How much frustration a ferromagnet on the simplex-decorated kagome lattice survives, J = (−0.25, J₂, −1, −1)

Spins 1/2 sit on the infinite kagome lattice with every site replaced by a fully connected group of sites, one for each of its bonds. Its 2D cell has twelve sites (A1 to A12), and A6(−1,1) is A6 shifted by (−1,1) cells. Each cell's 24 bonds form four symmetry classes:
class 1, J₁ = −0.25: A1–A3, A2–A5, A4–A8, A6–A12, A7–A10, A9–A11 (making dimers)
class 2, J₂ > 0: A1–A5, A2–A3, A4–A6, A7–A9, A8–A12, A10–A11 (making dimers)
class 3, J₃ = −1: A1–A2, A3–A5, A4–A12, A6–A8, A7–A11, A9–A10 (making dimers)
class 4, J₄ = −1: A1–A7, A2–A6(−1,1), A3–A4, A5–A9(0,1), A8–A10, A11–A12(−1,0) (making dimers)
H = Σ J Sᵢ·Sⱼ counts each bond once, with ħ = 1. Bound J₂*, the largest J₂ at which the fully polarized state is a ground state.

Bounds are rounded outwards (lower ones down, upper ones up). Gaps and percentages come from the printed bounds.

Let p₁, p₂, p₃, p₄ average the singlet projector Π = 1/4 − S·S by class. A cell's energy exceeds the polarized state's by 1.5 p₁ − 6J₂p₂ + 6p₃ + 6p₄. Three spins obey aΠ₁₂ + bΠ₂₃ ≥ Π₁₃/(1/a + 1/b) for a, b > 0, like conductances in series. The path A1–A3–A5 spans a class-2 bond. Sharing each ferromagnetic coupling among that path's symmetry copies gives 1/4 to its one class-1 bond and 1 to its one class-3 bond. So J₂* ≥ 1/(4 + 1) = 1/5.

To test magnons of long wavelength, tilt the spins by small angles proportional to u = 0, 0, 0, 0, 0, 1, 0, 1, 1, 1, 0, 0 on A1, A2, A3, A4, A5, A6, A7, A8, A9, A10, A11, A12, growing by 0 and −1 per cell along the axes. A bond's Π is then proportional to (Δu)², and by class Σ(Δu)² is 4 × 1² = 4, 4 × 1² = 4, 0 and 0. So J₂* ≤ (0.25 × 4)/4 = 1/4 = 0.25.

Each of these optimized states lies below the polarized one for J₂ over its entry, by interval arithmetic.
state | J₂* ≤
two magnons over 3000 nearby relative positions, with Bloch phases (0°, 0°) per cell | 0.246
three magnons over 9000 nearby relative positions, with Bloch phases (180°, 0°) per cell | 0.246
24 unentangled spins, repeated by (1,0) (1,−2), with p₂ = 0.33 | 0.251
two 12-site clusters, repeated by (1,0) (1,−2), with p₂ = 0.38 | 0.233
two 12-site clusters joined by six 4-site gates, repeated by (1,0) (1,−2), with p₂ = 0.39 | 0.231
A search for compact bound states of four magnons found none that beats one magnon.

Spread the coefficients of 1.5 p₁ − 6J₂p₂ + 6p₃ + 6p₄ over a cluster to make an operator W, perhaps with added terms whose weights cancel over equivalent places. If W ≥ 0, then summing its symmetry copies shows that no state lies below the polarized one, so J₂* ≥ J₂. Here are six of 50 clusters tried with tuned weights, each the best trade-off of bound and simplicity in its size range, except V, picked as a weaker contrast:
I, a class-3 bond with its four neighbours: A1, A2, A3, A5, A7, A6(−1,1)
II, a class-4 bond with its six neighbours: A1, A7, A3, A10, A2, A11, A5, A9
III, a class-4 bond with its six neighbours and two further sites: A1, A7, A3, A10, A2, A11, A5, A9, A12(−1,0), A6(−1,1)
IV, a hexagon with its six neighbours: A1, A3, A4, A8, A10, A7, A2, A5, A6, A9, A11, A12
V, a tetrahedron with its four neighbours and four further sites: A1, A2, A3, A5, A4, A7, A9(0,1), A6(−1,1), A8, A10, A11(0,1), A12(−1,1)
VI, a class-1 bond with its four neighbours and eight further sites: A1, A3, A2, A5, A4, A7, A8, A10, A11, A12, A6, A9, A9(0,1), A6(−1,1)
The table has the best J₂ at which a search by Newton's method certified each, to 0.001, with the number of free weights in brackets.
cluster | sites | equal weights | tuned weights | added pair terms | added four-site terms | gap relative to 0.231 | seconds
I | 6 | 0.218 | 0.218 (1) | none free | none free | 5.6% | 0.4
II | 8 | 0.216 | 0.221 (3) | none free | none free | 4.3% | 1
III | 10 | 0.221 | 0.222 (4) | 0.222 (7) | 0.222 (25) | 3.9% | 3
IV | 12 | 0.223 | 0.224 (1) | none free | not run | 3.0% | 2
V | 12 | 0.113 | 0.218 (2) | 0.220 (5) | not run | 4.8% | 7
VI | 14 | 0.222 | 0.225 (9) | 0.225 (28) | not run | 2.6% | 35

At J₂ = 0.22, number the sites of II from 1 to 8 and share out these weights evenly:
Π, class 1, total 1.5: 1.1 over 1–3, 2–4; 0.4 over 5–7, 6–8
Π, class 2, total −1.32: −1.02 over 1–7, 2–8; −0.3 over 3–5, 4–6
Π, class 3, total 6: 2.6 over 1–5, 2–6; 3.4 over 3–7, 4–8
Π, class 4, total 6: 6 over 1–2
Interval Cholesky factorization proves W ≥ 0.0027 outside the polarized multiplet, where it vanishes, so J₂* ≥ 0.22. The table's 0.221 comes from a separate certificate at that J₂, with the weights tuned to seven decimals.

The best lower bound is the table's entry for VI with tuned weights, whose certificate isn't printed. So 0.225 ≤ J₂* ≤ 0.231. Cluster VI closes 81% of the distance from 0.2 to 0.231. The softest single magnon found would put the threshold at 0.250, which the state of two 12-site clusters joined by six 4-site gates proves too high by at least 0.019.